Rotational levels of ²⁴Mg³⁵Cl⁻ up to J = 80

For the ¹Σ⁺ state of ²⁴Mg³⁵Cl⁻, let ρ = r/(2.396 Å) > 0 be the scaled bond length and z = 1 − 1/ρ. At rotational quantum number J, in cm⁻¹,

H_J = 0.2064(−d²/dρ² + J(J + 1)/ρ²) + V, V = 109000z² − 189000z³ − 3000z⁴ − 268000z⁵ + 2000000z⁶.

The constant B = 0.2064 belongs to the reduced mass 14.227 u. V was fitted to CCSD(T)/def2-TZVPPD energies from 2.13 to 3.03 Å (rms error 1 cm⁻¹ about its unrounded minimum) and made to keep a single well outside that range; the rounded numbers define H_J.

Bound the lowest eigenvalue E(J) for J ≤ 80, and the rotational constant B₀ = 0.2064⟨1/ρ²⟩ of the J = 0 state. All claims are about this model, not about experiment.

Bounds, including the coefficients of linear ones, the range of B₀'s percentage change and any figure marked "at least", are rounded outwards (lower ones down, upper ones up). Gaps and percentages come from the printed numbers.

By Sturm's theorem V ≥ 60530(z − 0.00043)² − 0.03 for all z < 1. The right side is Kratzer's potential, 60530/ρ² − 121007.9/ρ + 60477.93. Its 1/ρ² term joins the centrifugal one, leaving a Coulomb problem at any J. With g = 60530/0.2064 = 293265.504 and n = ½ + √(g + (J + ½)²),

E(J) ≥ 60530·0.99957²·(1 − g/n²) − 0.03.

At J = 0, n = 542.040168 and E ≥ 111.5; at J = 80, n = 547.990414 and E ≥ 1415.3. The curve 59900z², also under V and with its own g = 290213.178, gives a lower bound β on the next level when n is raised by 1.

Trial functions ρ^p exp(−bρ) have rational moments. For J = 0 take p = 724.3 and b = 722, so that (1448.6 − k)⟨zᵏ⁺¹⟩ = (4.6 − 2k)⟨zᵏ⟩ + k⟨zᵏ⁻¹⟩ and ⟨z⟩ = 0.00318, ⟨z²⟩ = 0.00069650, ⟨z³⟩ = 4.68×10⁻⁶, ⟨z⁴⟩ = 1.44×10⁻⁶, ⟨z⁵⟩ = 9.56×10⁻⁹ and ⟨z⁶⟩ = 4.95×10⁻⁹. The kinetic energy is 0.2064·722²/1447.6 = 74.325 and ⟨V⟩ = 75.919 − 0.884 − 0.004 − 0.003 + 0.010. The sum ε, rounded up below, is an upper bound, and with the variance σ² Temple's lower bound is ε − σ²/(β − ε).

J | Kratzer's bound | p | b | ε | σ² | β | Temple's bound
0 | 111.5 | 724.3 | 722 | 149.37 | 72.3 | 332.2 | 148.96
20 | 197.7 | 722.9 | 720 | 235.49 | 72.3 | 418 | 235.09
40 | 446.9 | 719.6 | 715 | 484.88 | 72.1 | 666 | 484.47
60 | 854.9 | 713.3 | 706 | 895.21 | 72.2 | 1072 | 894.79
80 | 1415.3 | 705.2 | 694 | 1462.57 | 71.9 | 1629.6 | 1462.13

At J = 80 the gap between the bounds, relative to the rotational energy 1313, is 3.6% with Kratzer's curve (200 ms) and 0.034% with Temple's (70 ms, given β). Mixing in the powers ρ^(p−2) to ρ^(p+2) gives [1462.48467, 1462.48545], or 5.9×10⁻⁵% (4 ms, given β, p and b), and with ρ^(p−4) to ρ^(p+4) the gap is 2.3×10⁻⁷% (6 ms). Those nine functions give 149.282741 ≤ E(0) ≤ 149.282743, 235.409148 ≤ E(20) ≤ 235.409150, 484.796718 ≤ E(40) ≤ 484.796720, 895.121356 ≤ E(60) ≤ 895.121358 and 1462.485362 ≤ E(80) ≤ 1462.485365.

H_J is linear in λ = J(J + 1), so E is a minimum of linear functions and concave in λ. It lies above the chord from λ = 0 to 6480, and below the line given by the J = 0 trial function, whose ⟨1/ρ²⟩ is 1444²/(1448.6·1447.6). For all 81 values of J at once,

149.282 + 0.202654λ ≤ E(J) ≤ 149.37 + 0.205233λ.

At J = 40 (λ = 1640) this reads 481.63456 ≤ E ≤ 485.95212. The chord loses 3.2 there, against 38 for Kratzer's curve.

B₀ is the slope at λ = 0, so it lies between the slopes of the chords on either side. The operator is just as well defined for the unphysical λ = ±¼. Thirteen functions give E ≥ 149.231435475 at λ = −¼, E ≤ 149.282742531 at 0 and E ≥ 149.334049535 at ¼, so 0.20522801 ≤ B₀ ≤ 0.20522823. Zero-point motion thus changes the rotational constant of ²⁴Mg³⁵Cl⁻ by −0.5679% to −0.5677%. Dunham's first-order estimate, with ω = 2√(0.2064·109000) and a₁ = −189000/109000 − 2, is B + 3B²(1 + a₁)/ω = 0.20523525, too high by at least 7.0×10⁻⁶.

Concavity also makes the rigid rotor E(0) + B₀λ an upper bound. Its certified excess, beside the usual centrifugal estimate (0.2064²/109000)λ², is:

J | excess | estimate
20 | [0.069355, 0.069452] | 0.068943
40 | [1.05995, 1.06033] | 1.05119
60 | [5.29589, 5.29671] | 5.2355
80 | [16.6748, 16.6764] | 16.411

At J = 80 the estimate is too low by at least 0.26.

Gaps and ratios use the printed bounds unless stated. Intermediate decimals and uncertified values are each rounded from full precision.